A one-dimensional cluster A₃B₂ with contact forces

The real line holds three bosons A of mass 5 and two bosons B of mass 1. H = Σpᵢ²/2mᵢ + Σgᵢⱼδ(xᵢ − xⱼ) over ten pairs (ħ = 1), where g(AA) = 0, g(AB) = −1 and g(BB) = −2. Is A₃B₂ stable, and where is the bottom E of its spectrum?

Decimal bounds, including those on the margin of stability, are rounded outwards (lower ones down, upper ones up). Percentages come from the printed bounds.

A pair of reduced mass μ has the cusp exp(−κ|x|), with κ = −μg: κ(AA) = 0 × 5/2 = 0, κ(AB) = 1 × 5/6 = 5/6 and κ(BB) = 2 × 1/2 = 1. So AB is bound at −½ × 5/6 × 1 = −5/12 and B₂ is bound at −½ × 1 × 2 = −1.

Hall–Post: the internal kinetic energy is the sum of the pairs' relative ones with weights (mᵢ + mⱼ)/17, and each weight divides that pair's energy. That gives E ≥ −6 × (5/12)/(6/17) − 1/(2/17) = −187/12 ≥ −15.5834.

Barta: E is at least the least Hψ/ψ of any positive ψ. The product ψ of the ten cusps cancels every δ, and decays in each gap at the rate a = Σκ of the pairs spanning it. With vᵢ = −∂ᵢ ln ψ/mᵢ, the six orderings up to reflection have
ordering | a | v | Hψ/ψ = −Σ½mv² | probability, rounded to sum to 1
AAABB | 5/3, 10/3, 5, 7/2 | −1/3, −1/3, −1/3, 3/2, 7/2 | −5/18 − 5/18 − 5/18 − 9/8 − 49/8 = −97/12 | 0.1171
AABAB | 5/3, 10/3, 7/2, 7/2 | −1/3, −1/3, −1/6, 0, 7/2 | −5/18 − 5/18 − 1/72 − 49/8 = −241/36 | 0.1672
AABBA | 5/3, 10/3, 7/2, 5/3 | −1/3, −1/3, −1/6, 11/6, 1/3 | −5/18 − 5/18 − 1/72 − 121/72 − 5/18 = −91/36 | 0.3512
ABAAB | 5/3, 7/2, 7/2, 7/2 | −1/3, −11/6, 0, 0, 7/2 | −5/18 − 121/72 − 49/8 = −97/12 | 0.1593
ABABA | 5/3, 7/2, 7/2, 5/3 | −1/3, −11/6, 0, 11/6, 1/3 | −5/18 − 121/72 − 121/72 − 5/18 = −47/12 | 0.1672
BAAAB | 7/2, 7/2, 7/2, 7/2 | −7/2, 0, 0, 0, 7/2 | −49/8 − 49/8 = −49/4 | 0.0380
The least value, in BAAAB, proves E ≥ −49/4 = −12.2500. The probabilities go as 1/Πa, halved for ABABA and BAAAB with no separate mirror image, and averaging with their unrounded values gives E ≤ −70679/13184 ≤ −5.3609.

The v need not be a gradient. Squaring ∂ᵢ + mᵢvᵢ proves E ≥ −max Σ½mv² whenever the separation speeds of two neighbours, before and after their exchange, add up to at least −2g: 0 for AA, 2 for AB and 4 for BB. The optimum rounds to this, with v reversed and negated in mirror images.
ordering | v | Σ½mv²
AAABB | −0.3, −0.3, −0.3, 1.23, 3.23 | 6.6479
AABAB | −0.52, −0.52, −0.05, 0.42, 3.11 | 6.6303
AABBA | −0.68, −0.68, −0.26, 1.74, 1.05 | 6.61585
ABAAB | −0.74, −1.32, 0.21, 0.21, 2.88 | 6.6079
ABABA | −0.91, −1.58, 0, 1.58, 0.91 | 6.6369
BAAAB | −2.58, 0, 0, 0, 2.58 | 6.6564
In AAABB, for instance, AA has 2 × 0 = 0, AB has 1.53 + 0.47 = 2 with AABAB and BB has 2 × 2 = 4. Hence E ≥ −6.6564.

For an upper bound, let the rate in a gap depend freely on the two groups that it separates: a = 3.1 for A–A₂B₂, 3.1 for B–A₃B, 4.6 for A₂–AB₂, 4.6 for AB–A₂B and 4.6 for B₂–A₃.
ordering | probability | v | Σ½mv² | contacts Σga
AAABB | 0.2000 | −0.62, −0.3, 0, 1.5, 3.1 | 7.116 | −4.6 − 6.2 = −10.8
AABAB | 0.2000 | −0.62, −0.3, 0, 0.3, 3.1 | 6.216 | −4.6 − 4.6 − 3.1 = −12.3
AABBA | 0.2000 | −0.62, −0.3, 0, 1.5, 0.62 | 3.272 | −4.6 − 9.2 − 3.1 = −16.9
ABAAB | 0.2000 | −0.62, −1.5, 0, 0.3, 3.1 | 7.116 | −3.1 − 4.6 − 3.1 = −10.8
ABABA | 0.1000 | −0.62, −1.5, 0, 1.5, 0.62 | 4.172 | −3.1 − 4.6 − 4.6 − 3.1 = −15.4
BAAAB | 0.1000 | −3.1, −0.3, 0, 0.3, 3.1 | 10.06 | −3.1 − 3.1 = −6.2
The unrounded entries give E ≤ −6.1528, and sums of 3, 8 and 24 such functions, with identical particles told apart and then symmetrized, give −6.1926, −6.2678 and −6.2932 (7.5 s).

Against E ≤ −6.2932, relative gaps are 148% for Hall–Post, 95% for Barta and 5.4% for the unrounded v, whose bound is −6.6324 (20 ms). Uncertified, the optimum's multipliers (and the trial state) give probability 0.241 (0.210) to AAABB, 0.212 (0.208) to ABAAB and 0.206 (0.204) to AABAB, the trial state's three likeliest orderings, while ⟨δ⟩ is 1.21 (1.45) for AA, 1.67 (1.57) for AB and 1.63 (1.57) for BB.

The same bound on the fragments gives thresholds of at least −4.3881 for A + A₂B₂, at least −2.4624 for A₂ + AB₂, at least −1.8750 for B + A₃B, at least −1.4901 for AB + A₂B and −1 for B₂ + A₃. So A₃B₂ is stable, by at least 1.9051, or about 30% of |E|.